Periodic minorants for the fluxonium potential 0.25φ² + 16 cos φ

A Josephson junction shunted by an inductor, at half a flux quantum, has H = 4n² + V in units of its charging energy, with V = 0.25φ² + 16 cos φ. Here n = −i d/dφ, and φ runs over the whole line. Bound the two lowest levels, E₀ and E₁.

Bounds, including those on π² and E₁ − E₀, are rounded outwards (lower ones down, upper ones up). Gaps come from the printed numbers, and keep two significant digits.

Replacing the cosine by −16 leaves an oscillator of frequency 2, so E₀ ≥ −15.00 and E₁ ≥ −13.00. To do better, take a whole number M, put z = cos(φ/M), and keep the first J of the positive terms in φ² = M²[2(1 − z) + (1/3)(1 − z)² + (4/45)(1 − z)³ + …], for |φ| ≤ πM. Neumann cuts at ±πM only lower the levels, so in each parity the lesser of the inner level and the least V outside is a lower bound. With M = 3, V > 6.05 outside, as π² > 9.8, and J = 1 gives V ≥ 64z³ − 52.5z + 4.5 inside. The inner problem's lowest even and odd states ψ have the sign of a factor G, so μₜ = ∫zᵗGψ dφ are moments of a positive measure (Handy and Bessis). Write (H − E)Gh(z) = GR, with primes for d/dz. Then ∫GRψ dφ = 0 is their recursion.
For E₀, with G = 1 and μ₀ = 1:
  R = ((4/9)z² − 4/9)h″ + (4/9)zh′ + (64z³ − 52.5z + 4.5 − E)h
  64μₜ₊₃ − 52.5μₜ₊₁ + [(1/18)(8t² + 81) − E]μₜ − (4/9)t(t − 1)μₜ₋₂ = 0
  μ₃ = (−9 + 2E + 105μ₁)/128
  μ₄ = (−89μ₁ + 18Eμ₁ + 945μ₂)/1152
  μ₅ = (−6457 + 1890E + 99225μ₁ − 14464μ₂ + 2304Eμ₂)/147456
At E = −8.56,
  h = −z⁹ + 2.6z⁷ + 0.3z⁶ − 2.3z⁵ − 0.3z⁴ + 0.29z³ + 0.285z² + 0.107z + 0.0235
  h′ = −9z⁸ + 18.2z⁶ + 1.8z⁵ − 11.5z⁴ − 1.2z³ + 0.87z² + 0.57z + 0.107
  h″ = −72z⁷ + 109.2z⁵ + 9z⁴ − 46z³ − 3.6z² + 1.74z + 0.57
  R = −64z¹² + 218.9z¹⁰ − 29.86z⁹ − 283.7z⁸ + (394327/4500)z⁷ + 148.028z⁶ − (78904/1125)z⁵ − (11057/600)z⁴ + (1074001/90000)z³ + (3169/15000)z² − (505897/900000)z + 16073/300000
R is positive for −1 < z < 1, with minimum 7.8×10⁻⁴ at z ≈ 0.813. As h > 0 too, the local energy E + R/h exceeds E, and E₀ > −8.56 (Barta).
For E₁, with G = sin(φ/6) and μ₀ = 1:
  R = ((4/9)z² − 4/9)h″ + ((8/9)z + 4/9)h′ + (64z³ − 52.5z + 83/18 − E)h
  64μₜ₊₃ − 52.5μₜ₊₁ + [(1/18)(8t² + 8t + 83) − E]μₜ + (4/9)tμₜ₋₁ − (4/9)t(t − 1)μₜ₋₂ = 0
  μ₃ = (−83 + 18E + 945μ₁)/1152
  μ₄ = (−8 − 99μ₁ + 18Eμ₁ + 945μ₂)/1152
  μ₅ = (−6667 + 1890E + 97177μ₁ − 16768μ₂ + 2304Eμ₂)/147456
At E = −8.47,
  h = −z⁹ + 1.5z⁸ + 0.6z⁷ − z⁶ − 0.45z⁵ + 0.09z⁴ + 0.09z³ + 0.129z² + 0.04z + 0.008
  h′ = −9z⁸ + 12z⁷ + 4.2z⁶ − 6z⁵ − 2.25z⁴ + 0.36z³ + 0.27z² + 0.258z + 0.04
  h″ = −72z⁷ + 84z⁶ + 25.2z⁵ − 30z⁴ − 9z³ + 1.08z² + 0.54z + 0.258
  R = −64z¹² + 96z¹¹ + 90.9z¹⁰ − (44062/225)z⁹ + (1993/600)z⁸ + (177563/1500)z⁷ − (68093/1800)z⁶ − (133333/6000)z⁵ + (364369/30000)z⁴ − 0.4432z³ − (128561/300000)z² + (101/7500)z + 0.00776
R is positive for −1 < z < 1, with minimum 5.6×10⁻⁴ at z ≈ 0.248. Also h > 0, so E₁ > −8.47.

The table has the best bounds found for other M and J too, each with an exactly checked h. Diagonalization guides the choice of M, E and the highest moment, and the times leave out the lower orders run first. The gap is from E₀'s lower bound to its best upper bound, which is given below, relative to E₁ − E₀ ≈ 0.00144.

M | J | highest moment in either parity | E₀ ≥ | E₁ ≥ | gap | seconds
3 | 1 | 20 | −8.37 | −8.38 | 160 | 0.3
3 | 2 | 20 | −8.174 | −8.172 | 28 | 0.4
4 | 1 | 24 | −8.27 | −8.27 | 95 | 0.5
4 | 3 | 32 | −8.1352 | −8.1337 | 1.2 | 1
5 | 4 | 40 | −8.133479 | −8.132036 | 0.034 | 2
6 | 6 | 48 | −8.13342997 | −8.13198757 | 1.0×10⁻⁴ | 6

For M = 4 and J = 3 the potential is (5760z⁴ − 16z³ − 5652z² − 528z + 1156)/45. Moments up to z⁴, z⁸, z¹², z¹⁶, z²⁰, z²⁴ and z³² give E₀ ≥ −13.7, −11.0, −8.82, −8.25, −8.145, −8.1358 and −8.1352.

From above, a Gaussian of variance v, and φ times it, have the energies
  1/v + 0.25v + 16 exp(−0.5v)
  3/v + 0.75v + 16(1 − v) exp(−0.5v)

oscillator states of each parity | v | E₀ ≤ | E₁ ≤
1 | 4 | 3.42 | −2.74
4 | 1.4 | −7.95 | −7.82
12 | 0.6 | −8.13342981 | −8.13198737
45 | 0.8 | −8.13342982 | −8.13198738

So the best bounds put the transition energy E₁ − E₀ in [0.00144225, 0.00144259].